Spectral gap of a quantum graph with 13 vertices and 18 wires

The wires are AB, AC, AI, BD, CG, CJ, DE, EF, EK, GH, GJ, HI, JM of length 1; BI, CF, DG, DH, FL of length 2. The Hamiltonian is −d²/dx², with ψ continuous and outgoing slopes that add up to zero at each vertex, so λ₁ = 0. Bound the gap λ₂. How far does it rise when two vertices are merged?

Bounds are rounded outwards (lower ones down, upper ones up). Percentages and ratios come from the printed bounds.

Cutting EK, FL or JM disconnects the graph, so rearrangement compares it only with an interval of the same length 23 (Nicaise): λ₂ ≥ π²/529 ≥ 0.0186.

From above, take ψ linear on each wire, with A = −3, B = −3, C = −1, D = −1, E = 4, F = 7, G = −2, H = −3, I = −3, J = −2, K = 5, L = 12, M = −3.

wire | ℓ | ∫ψ′² | ∫ψ | ∫ψ²
AB | 1 | 0 | −3 | 9
AC | 1 | 4 | −2 | 13/3
AI | 1 | 0 | −3 | 9
BD | 1 | 4 | −2 | 13/3
BI | 2 | 0 | −6 | 18
CF | 2 | 32 | 6 | 86/3
CG | 1 | 1 | −3/2 | 7/3
CJ | 1 | 1 | −3/2 | 7/3
DE | 1 | 25 | 3/2 | 13/3
DG | 2 | 1/2 | −3 | 14/3
DH | 2 | 2 | −4 | 26/3
EF | 1 | 9 | 11/2 | 31
EK | 1 | 1 | 9/2 | 61/3
FL | 2 | 25/2 | 19 | 554/3
GH | 1 | 1 | −5/2 | 19/3
GJ | 1 | 0 | −2 | 4
HI | 1 | 0 | −3 | 9
JM | 1 | 1 | −5/2 | 19/3
all | 23 | 94 | 1/2 | 1072/3

With its mean removed, λ₂ ≤ 94/(1072/3 − (1/2)²/23) = 25944/98621 ≤ 0.2631.

On all such functions, ∫ψ′² − 0.24∫ψ² has the diagonal (2.76, 2.18, 3.1, 2.52, 2.76, 1.6, 3.1, 2.18, 2.18, 2.76, 0.92, 0.34, 0.92) and the off-diagonals −1.04 for ℓ = 1 and −0.58 for ℓ = 2. Of its pivots 2.76, 1.79, 2.62, 1.90, 2.19, 0.950, 2.20, 1.06, −2.30, 2.99, 0.466, 0.062, 0.301, one is negative, so these functions' gap exceeds 0.24. The rest of a general ψ vanishes at the vertices, adds its energy without a cross term, and costs at least π²/4. By Cauchy–Schwarz, 1/λ₂ ≤ 1/0.24 + 4/π², so λ₂ ≥ 0.2187. Dividing the wires into equal elements, the same two arguments give:

length | nodes | lower | upper | width/upper | time
1 | 18 | 0.2397 | 0.2458 | 2.5% | 1 ms
1/2 | 41 | 0.2405 | 0.2421 | 0.66% | 2 ms
1/4 | 87 | 0.24076 | 0.24114 | 0.16% | 4 ms
1/8 | 179 | 0.240815 | 0.240908 | 0.039% | 20 ms

On a wire of length ℓ, a solution of energy k² is fixed by its end values, which allows an exact count. The number of levels below k² is Σ⌊kℓ/π⌋ plus the number of negative Gaussian pivots of the vertex matrix with diagonal Σ cot kℓ and off-diagonals −1/sin kℓ.

Here every kℓ is below π, so only the pivots count.

k | pivots, A to M | count
0.49074 | 5.61, 3.61, 5.30, 3.79, 4.43, 1.86, 4.35, 1.97, −6.06, 5.82, 0.920, 0.048, 0.00065 | 1
0.49075 | 5.61, 3.61, 5.30, 3.79, 4.43, 1.86, 4.35, 1.97, −6.06, 5.82, 0.920, 0.048, −0.00045 | 2

The count alone gives 0.2408257 ≤ λ₂ ≤ 0.2408356, and its lower bound is 13 times the first one.

Merging is one constraint, so the new gap lies between λ₂ and λ₃. The same count gives λ₃ ≤ 0.4886, and is repeated for eight of the 78 pairs, starting where the trial ψ differs most.

merged | trial ψ at its vertices | new λ₂ ≥ | new λ₂ ≤ | change of midpoint
A with L | −3, 12 | 0.45944 | 0.45945 | +91%
F with H | 7, −3 | 0.45929 | 0.45930 | +91%
I with K | −3, 5 | 0.29881 | 0.29882 | +24%
D with K | −1, 5 | 0.27671 | 0.27672 | +15%
C with H | −1, −3 | 0.24753 | 0.24754 | +2.8%
C with G | −1, −2 | 0.24630 | 0.24631 | +2.3%
A with B | −3, −3 | 0.24092 | 0.24093 | +0.04%
I with M | −3, −3 | 0.24125 | 0.24126 | +0.18%

Among these, the largest rise is 91%, for A with L.